The order of the low levels of BHe₂⁷⁺ (line with spacings R and 2R, R = 0.8 bohr)

Two electrons move in the continuum around fixed nuclei: He(1), He(2) and B lie on a line in that order, with spacings R and 2R, where R = 0.8. In atomic units Ĥ = h₁ + h₂ + 1/r₁₂, with h = −∇²/2 − 2/r_He(1) − 2/r_He(2) − 5/r_B. Energies omit the nuclear repulsion, 4/0.8 + 10/1.6 + 10/2.4 ≈ 15.417. The point group is C∞v, of whose rotations about the z axis only multiples of 45° are used to sort the states. Levels are numbered 1¹Σ⁺, 2¹Σ⁺, … in each sector. How much of their order can be proved?

Bounds are rounded outwards (lower ones down, upper ones up). Gaps come from the printed numbers.

The states of h below −2.21 are counted by the eigenvalues above 1 of its Birman–Schwinger kernel. Expanding that in 1950 Sturmians, with a bound on the rest, shows that eigenvalue number 24 is at most 0.97, so there are only 23: 9×σ + 5×π + 2×δ. Gaussian orbitals |i⟩ approximate those, and 5×σ + 2×π more allow for correlation. Bounds on their residuals prove h ≥ Σ eᵢ|i⟩⟨i| − 2.21(1 − P), where P projects on all 32. These are the main ones used below, with their radius about the centre of charge, their mean inverse distance from each kind of centre (which shows where they sit) and their e:

orbital | √⟨r²⟩ | ⟨1/r_He(1)⟩ | ⟨1/r_He(2)⟩ | ⟨1/r_B⟩ | e
1σ | 0.946 | 0.42 | 0.63 | 5.00 | −14.590
2σ | 1.09 | 1.49 | 2.15 | 0.63 | −7.608
3σ | 1.21 | 1.30 | 1.05 | 1.01 | −5.774
1π | 1.25 | 0.46 | 0.67 | 1.22 | −5.184
4σ | 1.7 | 0.35 | 0.48 | 1.30 | −4.711
5σ | 1.5 | 1.20 | 1.35 | 0.82 | −4.252
2π | 1.5 | 0.78 | 0.91 | 0.67 | −4.030
6σ | 1.9 | 0.72 | 0.70 | 0.64 | −3.344

Without repulsion a configuration has its bare energy, the sum of its e. A state with an electron outside P is only known to lie above −14.590 − 2.21 = −16.800, a ceiling on every bound from these orbitals. Bazley's projection restores part of the repulsion: by Cauchy–Schwarz, 1/r₁₂ is at least the operator that is (Q r₁₂ Q)⁻¹ on a set Q of configurations and 0 elsewhere, so that replacement lowers every level. Here Q holds all 1024 products, and the true Ĥ in the same space gives upper bounds (40 s). Each gap is relative to the level's distance below the one-electron ion at −14.588.

level | leading configuration (uncertified) | its bare energy | lower | upper | gap
1¹Σ⁺ | (1σ)² 98% | −14.590 − 14.590 = −29.180 | −26.508 | −26.195 | 2.7%
1³Σ⁺ | 1σ 2σ 99% | −14.590 − 7.608 = −22.198 | −21.605 | −21.597 | 0.11%
2¹Σ⁺ | 1σ 2σ 98% | −14.590 − 7.608 = −22.198 | −21.596 | −21.586 | 0.14%
2³Σ⁺ | 1σ 3σ 95% | −14.590 − 5.774 = −20.364 | −19.573 | −19.556 | 0.34%
3¹Σ⁺ | 1σ 3σ 91% | −14.590 − 5.774 = −20.364 | −19.509 | −19.467 | 0.86%
1³Π | 1σ 1π 92% | −14.590 − 5.184 = −19.774 | −18.785 | −18.758 | 0.65%
1¹Π | 1σ 1π 87% | −14.590 − 5.184 = −19.774 | −18.727 | −18.681 | 1.1%
3³Σ⁺ | 1σ 4σ 83% | −14.590 − 4.711 = −19.301 | −18.362 | −18.339 | 0.61%
4¹Σ⁺ | 1σ 4σ 70% | −14.590 − 4.711 = −19.301 | −18.263 | −18.195 | 1.9%
4³Σ⁺ | 1σ 5σ 77% | −14.590 − 4.252 = −18.842 | −18.090 | −18.052 | 1.1%
5¹Σ⁺ | 1σ 5σ 64% | −14.590 − 4.252 = −18.842 | −18.025 | −17.957 | 2.0%
2³Π | 1σ 2π 90% | −14.590 − 4.030 = −18.620 | −17.986 | −17.962 | 0.71%
2¹Π | 1σ 2π 84% | −14.590 − 4.030 = −18.620 | −17.951 | −17.908 | 1.3%
5³Σ⁺ | 1σ 6σ 94% | −14.590 − 3.344 = −17.934 | −17.396 | −17.352 | 1.6%

The same calculation puts every other level at −17.351 or above, so exactly 5·1 + 2·2 + 5·3 + 2·6 = 36 states lie lower, counting each level's spin and spatial degeneracy. The proved order is 1¹Σ⁺ < 1³Σ⁺ < 2¹Σ⁺ < 2³Σ⁺ < 3¹Σ⁺ < 1³Π < 1¹Π < 3³Σ⁺ < 4¹Σ⁺ < 4³Σ⁺ < {5¹Σ⁺, 2³Π} < 2¹Π < 5³Σ⁺, with overlapping enclosures in braces.

Separate Temple–Lehmann bounds with correlated Gaussians narrow 1¹Σ⁺ to [−26.2119241, −26.2119028], 1³Σ⁺ to [−21.597935, −21.597758] and 1³Π to [−18.76531, −18.76307].

Where one configuration makes up at least half of both a triplet and a singlet of the same symmetry, the best of these enclosures test Hund's rule. The means are those of the pure configuration in each spin:

configuration | levels | ⟨r₁₂⟩ | ⟨1/r₁₂⟩ | singlet − triplet | lower level
1σ 2σ | 1³Σ⁺, 2¹Σ⁺ | 1.80, 1.80 | 0.615, 0.634 | [0.001758, 0.011935] | triplet
1σ 3σ | 2³Σ⁺, 3¹Σ⁺ | 1.56, 1.53 | 0.861, 1.00 | [0.047, 0.106] | triplet
1σ 1π | 1³Π, 1¹Π | 1.10, 1.05 | 1.10, 1.27 | [0.03607, 0.08431] | triplet
1σ 4σ | 3³Σ⁺, 4¹Σ⁺ | 1.15, 1.11 | 1.04, 1.26 | [0.076, 0.167] | triplet
1σ 5σ | 4³Σ⁺, 5¹Σ⁺ | 1.88, 1.86 | 0.737, 0.827 | [0.027, 0.133] | triplet
1σ 2π | 2³Π, 2¹Π | 1.92, 1.91 | 0.641, 0.682 | [0.011, 0.078] | triplet